SU(2) electrons at fillings 1/2, 3/5 and 11/10 of bilayer graphene's N = 2 Landau level, with Yukawa repulsion

Electrons with two degenerate flavours on the infinite plane are confined to bilayer graphene's N = 2 Landau level, with ν particles per flux quantum. Lengths are in magnetic lengths ℓ, and energies in e²/ℓ. The pair potential is v(r) = exp(−0.2r)/r, with transform v̂(k) = 2π/√(k² + 0.04). The level's form factor is F = 1 − (1/2)x + (1/16)x², with x = k². We bound ε, the least interaction energy per particle less the uniform mean field, over all flavour states, in this projected model.

Bounds are rounded outwards: lower ones and their terms down, and upper ones (the trial states' energies) up. Gaps and percentages come from the printed numbers.

The guiding centres Rⱼ have a structure factor s = ⟨|Σⱼ exp(ik·Rⱼ)|²⟩/N ≥ 0, averaged over angles and without the mean density's peak. Write x = k² and [f] = ∫s f exp(−x/2) dx. A particle has on average aₘ = 2ν − 2(−1)ᵐ + [Lₘ] ≥ 0 partners of relative angular momentum m, with Laguerre's Lₘ(x). Swapping a pair's flavours gives −(−1)ᵐ, so the SU(2) generators' structure factor, also nonnegative, has moments [Lₘ]′ = 3 − (3/2)aₘ for even m and −3 + (1/2)aₘ for odd m. Pairs of holes can't be negative in number either, so aₘ ≥ 12 − 12/ν for odd m and 4 − 4/ν for even m. With U = (1 − (1/2)x + (1/16)x²)² v̂/(4π), ε = ε₀ + [U]/2, where ε₀ = −½∫U exp(−x/2) dx = −0.29306, rounded down. Since s ≥ 0, any W ≤ U has [W] ≤ [U], and any Y ≥ 0 has [Y] ≥ 0. A certificate is a W whose moment the constraints bound from below. Interval arithmetic proves each inequality for all x > 0.

ν = 1/2.
W = −0.000015L₀ + 0.00135L₁ + 0.00467L₂ + 0.00462L₄ + 0.00225L₆ + 0.00111L₇ = 0.013985 − 0.05044x + 0.08945x²/2 − 0.10233x³/6 + 0.07722x⁴/24 − 0.03681x⁵/120 + 0.01002x⁶/720 − 0.00111x⁷/5040 ≤ U
Y = 0.00001L₀ ≥ 0

x | 0.5 | 1 | 2.2 | 3.3 | 5.3 | 6.2 | 10 | 15
U | 0.3988 | 0.1551 | 0.0137 | 0.0003 | 0.0024 | 0.0183 | 0.7989 | 7.374
W | −0.0020 | −0.0059 | −0.0010 | 0.0002 | 0.0024 | 0.0128 | 0.1414 | 2.597
Y | 0.00001 | 0.00001 | 0.00001 | 0.00001 | 0.00001 | 0.00001 | 0.00001 | 0.00001

So [W] − [Y]′ = 0.0181 − 0.02797ν + 0.00135a₁ + 0.00467a₂ + 0.00462a₄ + 0.00225a₆ + 0.00111a₇, and ε ≥ −0.2931 + 0.0020 = −0.2911.

ν = 3/5.
W = 0.00191L₂ + 0.00172L₄ + 0.00203L₆ + 0.00069L₇ = 0.00635 − 0.02771x + 0.05717x²/2 − 0.07163x³/6 + 0.05632x⁴/24 − 0.02667x⁵/120 + 0.00686x⁶/720 − 0.00069x⁷/5040 ≤ U

x | 0.5 | 1 | 2 | 3.2 | 5.4 | 7 | 10 | 15
U | 0.3988 | 0.1551 | 0.0219 | 0.0004 | 0.0032 | 0.0596 | 0.7989 | 7.374
W | −0.0017 | −0.0026 | 0.0008 | 0.0004 | 0.0032 | 0.0254 | 0.0498 | 0.8952

So [W] = 0.00994 − 0.0127ν + 0.00191a₂ + 0.00172a₄ + 0.00203a₆ + 0.00069a₇, and ε ≥ −0.29306 + 0.00116 = −0.29190.

ν = 11/10. No short certificate was found that gains much.

Upper bounds come from Hartree–Fock states with full flavours and one partly filled. Uniform occupation f of a flavour gives its particles fε₀. Each crystal starts as named and is iterated towards self-consistency, which changes its pattern where marked.

State | ν = 1/2 | ν = 3/5 | ν = 11/10
uniform occupation | −0.146 | −0.1758 | −0.2690
stripes | −0.235 (period 4.3) | −0.2459 (period 4.3) | −0.2775 (period 6.5)
triangular Wigner crystal | −0.243 | −0.2570 (of holes) | −0.2801
triangular crystal of 2-particle bubbles | −0.238 | −0.2463 (of holes) | −0.2792 (relaxed to a honeycomb)
triangular crystal of 3-particle bubbles | −0.226 | −0.2284 (of holes) | –
triangular crystal of 4-particle bubbles | −0.210 | −0.2081 (of holes) | –

Optimized lower bounds follow, first from the pair constraints up to a given m, and last with one group of them left out.

Constraints | ν = 1/2 | ν = 3/5 | ν = 11/10 | Time
s ≥ 0 alone | −0.294 | −0.2931 | −0.2931 | –
m ≤ 1 | −0.294 | −0.2931 | −0.2931 | 0.02 s
m ≤ 3 | −0.294 | −0.2931 | −0.2931 | 0.03 s
m ≤ 5 | −0.294 | −0.2931 | −0.2931 | 0.04 s
m ≤ 7 | −0.291 | −0.2919 | −0.2931 | 0.08 s
m ≤ 11 | −0.291 | −0.2919 | −0.2930 | 0.1 s
m ≤ 15 | −0.291 | −0.2919 | −0.2930 | 0.2 s
m ≤ 19 | −0.291 | −0.2919 | −0.2930 | 0.2 s
m ≤ 19 without aₘ ≥ 0 | −0.294 | −0.2931 | −0.2930 | –
m ≤ 19 without the flavour channel | −0.291 | −0.2919 | −0.2930 | –
m ≤ 19 without hole pairs | – | – | −0.2931 | –

With gaps relative to the best trial energy:
At ν = 1/2, −0.291 ≤ ε ≤ −0.243 (20%); at maximal polarization, the pair constraints of the one partly filled flavour give no better bound.
At ν = 3/5, −0.2919 ≤ ε ≤ −0.2570 (14%); at maximal polarization, the pair constraints of the one partly filled flavour give ε ≥ −0.2834.
At ν = 11/10, −0.2930 ≤ ε ≤ −0.2801 (4.6%); at maximal polarization, the pair constraints of the one partly filled flavour give ε ≥ −0.2805.

The first amplitudes at the relaxations' optima are uncertified, and 0 means under 0.0005. They're left out for ν = 11/10.

m | 0 | 1 | 2 | 3 | 4 | 5 | 6 | 7
pseudopotential Vₘ | 0.453 | 0.321 | 0.242 | 0.165 | 0.143 | 0.107 | 0.0874 | 0.0737
ν = 1/2: aₘ with pair constraints | 0.08 | 0 | 0 | 4.75 | 0 | 1.51 | 0 | 0
in the best trial state | 0 | 1.18 | 0 | 2.57 | 0 | 1.99 | 0 | 1.50
ν = 3/5: aₘ with pair constraints | 0.29 | 0.34 | 0 | 4.79 | 0 | 2.42 | 0 | 0
in the best trial state | 0 | 1.72 | 0 | 2.67 | 0 | 2.74 | 0 | 2.19